Where Temple's bound loses for ¹A₁, ³B₂ and ¹B₂ in H₅³⁺ (twisted bow tie, R = 1.25 bohr)

Two electrons move in the continuum around fixed nuclei: the equilateral triangles H(1)–H(2)–H(3) and H(1)–H(4)–H(5), of side R, point in opposite directions from H(1), in perpendicular planes, where R = 1.25. In atomic units Ĥ = h₁ + h₂ + 1/r₁₂, with h = −∇²/2 − 1/r_H(1) − 1/r_H(2) − 1/r_H(3) − 1/r_H(4) − 1/r_H(5). Energies omit the nuclear repulsion, 6·1/1.25 + 4·1/2.339 ≈ 6.510. The point group is D2d, with H(1) at (0, 0, 0) and H(2) at (0.44, −0.44, 1.08) and the others placed by symmetry. In each of the sectors ¹A₁ (totally symmetric), ³B₂ (transforming like z) and ¹B₂, the levels are E₀ ≤ E₁ ≤ …, with each multiplet counted once. How is a trial function's residual spread over kinetic energy, and what does weighting it gain?

Bounds are rounded outwards (lower ones and ρ down, upper ones up), and gaps and percentages come from the printed numbers. Gaps, w and w·m are rounded up, and shares of ‖r‖² down.

Certified lower bounds on the levels of h include −3.526 (1a₁), −2.696 (1b₂), −1.746 (2a₁), −1.210 (2b₂) and −1.181 (3b₂). Their sums bound the levels of Ĥ, as the repulsion is positive. Bazley's projection, 1/r₁₂ ≥ (Q r₁₂ Q)⁻¹ with Q spanned by the pairs of 37 orbitals, restores part of it:

sector | some low configurations without repulsion | Bazley's E₀ ≥ | Bazley's E₁ ≥
¹A₁ | (1a₁)² −7.052, (1b₂)² −5.392, 1a₁ 2a₁ −5.272 | −6.267 | −4.823
³B₂ | 1a₁ 1b₂ −6.222, 1a₁ 2b₂ −4.736, 1a₁ 3b₂ −4.707 | −5.697 | −4.391
¹B₂ | 1a₁ 1b₂ −6.222, 1a₁ 2b₂ −4.736, 1a₁ 3b₂ −4.707 | −5.436 | −4.373

For a normalized ψ of K symmetrized correlated Gaussians, λ = ⟨Ĥ⟩ is an upper bound and r = (Ĥ − λ)ψ is the residual. If λ < ρ ≤ E₁, then (Ĥ − E₀)(Ĥ − ρ) ≥ 0, which gives Temple's E₀ ≥ λ − ‖r‖²/(ρ − λ). Even with half its kinetic energy, h is certified to stay above −4.4. So with T the electrons' kinetic energy and any s > 0, Ĥ + c ≥ (T + s)/2 for c = 8.8 + s/2. Dividing the product by Ĥ + c discounts the residual's short wavelengths, and gives the weighted bound E₀ ≥ λ − μ(ρ + c)/(ρ − λ) for a certified μ ≥ 2⟨r|(T + s)⁻¹|r⟩. Both norms are rounded up far enough to cover the rounding of λ.

Both norms come from m(t) = ⟨r|exp(−tT)|r⟩, in which kinetic energies above about 1/t are damped: ‖r‖² = m(0), and μ must be at least 2∫exp(−st)m(t)dt over t > 0. That integrand is convex, so trapezoids overestimate it, and any μ ≥ Σ w·m will do. The weight w is exp(−st) times the lengths of the intervals beside t, with 2/s for the unbounded one. Each sector's first table has m for several bases, and that sum for the largest, all rounded up. Its second compares some smaller bases' gaps with their error, estimated by the height δ of their λ above the best one.

¹A₁ has ρ = −4.823, s = 2 and c = 9.8:

t | m, K = 8 | m, K = 32 | m, K = 128 | w | w·m
0 | 0.689 | 0.186 | 0.0274 | 2.00×10⁻⁵ | 5.48×10⁻⁷
2×10⁻⁵ | not computed | not computed | 0.00226 | 0.000100 | 2.26×10⁻⁷
0.0001 | not computed | 0.0608 | 0.000738 | 0.000480 | 3.55×10⁻⁷
0.0005 | not computed | 0.0188 | 0.000222 | 0.00190 | 4.22×10⁻⁷
0.002 | 0.237 | 0.00747 | 8.67×10⁻⁵ | 0.00947 | 8.22×10⁻⁷
0.01 | 0.0852 | 0.00233 | 2.88×10⁻⁵ | 0.0471 | 1.36×10⁻⁶
0.05 | 0.0208 | 0.000481 | 6.59×10⁻⁶ | 0.172 | 1.14×10⁻⁶
0.2 | 0.00410 | 8.37×10⁻⁵ | 8.41×10⁻⁷ | 0.637 | 5.36×10⁻⁷
1 | 0.000340 | 7.32×10⁻⁶ | 3.46×10⁻⁸ | 0.244 | 8.45×10⁻⁹

The sum is at most 5.42×10⁻⁶. With μ = 5.42×10⁻⁶ and λ = −6.2303448 the gap is 5.42×10⁻⁶·4.977/1.4073448 ≤ 0.0000192, against Temple's 0.0274/1.4073448 ≤ 0.0195. So E₀ ∈ [−6.2303640, −6.2303448].

K | λ | δ | ‖r‖² | μ | Temple gap/δ | weighted gap/δ
2 | −6.156 | 0.0743 | 1.81 | 0.152 | 18 | 7.6
4 | −6.205 | 0.0253 | 1.27 | 0.0544 | 36 | 7.7
8 | −6.2243 | 0.00604 | 0.689 | 0.0141 | 81 | 8.3
16 | −6.22938 | 0.000965 | 0.398 | 0.00245 | 293 | 9.0
32 | −6.23019 | 0.000155 | 0.186 | 0.000404 | 853 | 9.2

³B₂ has ρ = −4.391, s = 2 and c = 9.8:

t | m, K = 8 | m, K = 32 | m, K = 128 | w | w·m
0 | 0.522 | 0.138 | 0.0224 | 2.00×10⁻⁵ | 4.48×10⁻⁷
2×10⁻⁵ | not computed | not computed | 0.00108 | 0.000100 | 1.08×10⁻⁷
0.0001 | not computed | 0.0306 | 0.000399 | 0.000480 | 1.92×10⁻⁷
0.0005 | not computed | 0.00991 | 0.000155 | 0.00190 | 2.95×10⁻⁷
0.002 | 0.116 | 0.00461 | 7.17×10⁻⁵ | 0.00947 | 6.79×10⁻⁷
0.01 | 0.0451 | 0.00145 | 2.79×10⁻⁵ | 0.0471 | 1.32×10⁻⁶
0.05 | 0.0161 | 0.000349 | 6.95×10⁻⁶ | 0.172 | 1.20×10⁻⁶
0.2 | 0.00259 | 4.72×10⁻⁵ | 9.64×10⁻⁷ | 0.637 | 6.15×10⁻⁷
1 | 0.000205 | 1.78×10⁻⁶ | 4.10×10⁻⁸ | 0.244 | 1.01×10⁻⁸

The sum is at most 4.87×10⁻⁶. With μ = 4.87×10⁻⁶ and λ = −5.6885987 the gap is 4.87×10⁻⁶·5.409/1.2975987 ≤ 0.0000204, against Temple's 0.0224/1.2975987 ≤ 0.0173. So E₀ ∈ [−5.6886191, −5.6885987].

K | λ | δ | ‖r‖² | μ | Temple gap/δ | weighted gap/δ
1 | −5.535 | 0.154 | 2.07 | 0.265 | 12 | 8.1
2 | −5.626 | 0.0626 | 1.55 | 0.118 | 20 | 8.3
4 | −5.673 | 0.0156 | 1.01 | 0.0314 | 51 | 8.5
8 | −5.6848 | 0.00380 | 0.522 | 0.00877 | 106 | 9.6
16 | −5.68782 | 0.000779 | 0.278 | 0.00188 | 275 | 10

¹B₂ has ρ = −4.373, s = 2 and c = 9.8:

t | m, K = 8 | m, K = 32 | m, K = 128 | w | w·m
0 | 0.868 | 0.185 | 0.0364 | 2.00×10⁻⁵ | 7.28×10⁻⁷
2×10⁻⁵ | not computed | not computed | 0.00415 | 0.000100 | 4.15×10⁻⁷
0.0001 | not computed | not computed | 0.00127 | 0.000480 | 6.10×10⁻⁷
0.0005 | not computed | 0.0279 | 0.000403 | 0.00190 | 7.66×10⁻⁷
0.002 | 0.355 | 0.0113 | 0.000170 | 0.00947 | 1.61×10⁻⁶
0.01 | 0.119 | 0.00343 | 5.87×10⁻⁵ | 0.0471 | 2.77×10⁻⁶
0.05 | 0.0278 | 0.000844 | 1.37×10⁻⁵ | 0.172 | 2.36×10⁻⁶
0.2 | 0.00526 | 0.000126 | 2.06×10⁻⁶ | 0.637 | 1.32×10⁻⁶
1 | 0.000340 | 8.67×10⁻⁶ | 1.10×10⁻⁷ | 0.244 | 2.69×10⁻⁸

The sum is at most 1.07×10⁻⁵. With μ = 1.07×10⁻⁵ and λ = −5.3885921 the gap is 1.07×10⁻⁵·5.427/1.0155921 ≤ 0.0000572, against Temple's 0.0364/1.0155921 ≤ 0.0359. So E₀ ∈ [−5.3886493, −5.3885921].

K | λ | δ | ‖r‖² | μ | Temple gap/δ | weighted gap/δ
1 | −5.219 | 0.170 | 2.11 | 0.288 | 15 | 11
2 | −5.299 | 0.0896 | 1.73 | 0.164 | 21 | 11
4 | −5.355 | 0.0336 | 1.27 | 0.0665 | 38 | 11
16 | −5.3867 | 0.00189 | 0.432 | 0.00448 | 225 | 13
32 | −5.38835 | 0.000242 | 0.185 | 0.000643 | 753 | 14

At most 2.72 m(t) of ‖r‖² can lie at kinetic energies T < 1/t, so the rest lies higher. That share is shown for the largest basis, using a lower bound on its ‖r‖². The table also gives the factors by which the error and the two norms fall as K grows, and the enclosure's width relative to the ionization energy (the ion's ground energy, from a separate trial function, less this level's upper bound: −3.525 + 6.230 = 2.705 for ¹A₁, −3.525 + 5.688 = 2.163 for ³B₂, −3.525 + 5.388 = 1.863 for ¹B₂).

sector | share of ‖r‖² | K | δ falls by | μ by | ‖r‖² by | width | seconds for the largest basis
¹A₁ | 1 − 2.72·0.00226/0.0273 ≥ 77% at T > 50000 | 8 → 32 | 39 | 35 | 3.7 | 0.00071% | 110
³B₂ | 1 − 2.72·0.00108/0.0222 ≥ 86% at T > 50000 | 4 → 16 | 20 | 17 | 3.6 | 0.00094% | 110
¹B₂ | 1 − 2.72·0.00127/0.0362 ≥ 90% at T > 10000 | 4 → 32 | 139 | 103 | 6.9 | 0.0031% | 110